Temple and Schur bounds for Mn₃Ni as a three-armed star

Site 1 is Ni²⁺ (s = 1); sites 2, 3, 4 are Mn²⁺ (s = 5/2). H = Σ J Sᵢ·Sⱼ over 3 bonds (model values, cm⁻¹):
J = 14 on 1–3
J = 12 on 1–4
J = 10 on 1–2
Bound E(S), the lowest energy of total spin S, and find the ground state's spin.

Bounds are rounded outwards (lower ones down, upper ones up), and the squared elements w and the terms of Schur's sum are rounded up. Errors and differences come from the printed numbers.

With S(…) summing spins, H is H₀ = 12 S₁·S(2,3,4) plus V = −2 S₁·S₂ + 2 S₁·S₃. If S(2,4) and S(2,3,4) have spins a and b, H₀ has Kambe's levels ε = −6 b(b+1) + 6 S(S+1) − 12. Piece by piece,
  −2 S₁·S₂ ≥ −2×1×(5/2) = −5
  2 S₁·S₃ ≥ −2×1×(5/2 + 1) = −7
So V ≥ −5 − 7 = −12.

By Weyl, a sector's nth level is at least its nth ε − 12; ρ is this bound for n = 2. Its first Kambe state has ⟨H⟩ = η ≥ E, where each bond of V adds J × projection factors × the dot product of the groups it joins. V's squared elements w to other states follow from 6j symbols, and only nonzero ones are listed. Temple gives E ≥ η − Σw/(ρ − η) if η < ρ. The Schur complement gives E ≥ L if L < ρ and Σ w/(ε − 12 − L) ≤ η − L.

S = 13/2, 6 multiplets: (a, b) = (5, 15/2) at ε = −102, (4, 13/2) at −12, (5, 13/2) at −12, (3, 11/2) at 66, …
  η = −102 − 2×(1/3)×(−17/2) + 2×(1/3)×(−17/2) = −102, and ρ = −24.
  To (4, 13/2) at −12: w = 2²×26/21 < 4.953
  To (5, 13/2) at −12: w = (−2 − 2×2)²×26/63 < 14.86
  Temple: E ≥ −102 − 19.813/78 ≥ −102.255.
  Schur: L = −102.254 works, as 4.953/78.254 + 14.86/78.254 ≤ 0.0633 + 0.1899 = 0.2532 ≤ 0.254.

S = 11/2, 9 multiplets: (a, b) = (4, 13/2) at ε = −90, (5, 13/2) at −90, (3, 11/2) at −12, (4, 11/2) at −12, …
  η = −90 − 2×(4/13)×(−15/2) + 2×(5/13)×(−15/2) = −1185/13, between −91.1539 and −91.1538. The lowest ε is degenerate, so Weyl's E ≥ −102 stands.

Diagonalization certifies −102.220166 ≤ E(13/2) ≤ −102.220165. Errors from that upper end, relative to η − E ≈ −102 + 102.220165 = 0.220165, with Schur and Ritz keeping the lowest Kambe states exactly:
  Weyl: ≥ −114 (5350%)
  Temple: ≥ −102.255 (16%)
  1 state: ≥ −102.254 (15%), ≤ −102 (100%)
  3 states: ≥ −102.220212 (0.021%), ≤ −102.21957 (0.27%)

For other spins Weyl gives E(9/2) ≥ −90 from (3, 11/2), E(7/2) ≥ −78 from (2, 9/2), E(5/2) ≥ −66 from (1, 7/2), and no less for the rest. So S = 13/2 is lowest, by between −102 + 102.220165 = 0.220165 and −91.1538 + 102.220166 = 11.066366 cm⁻¹.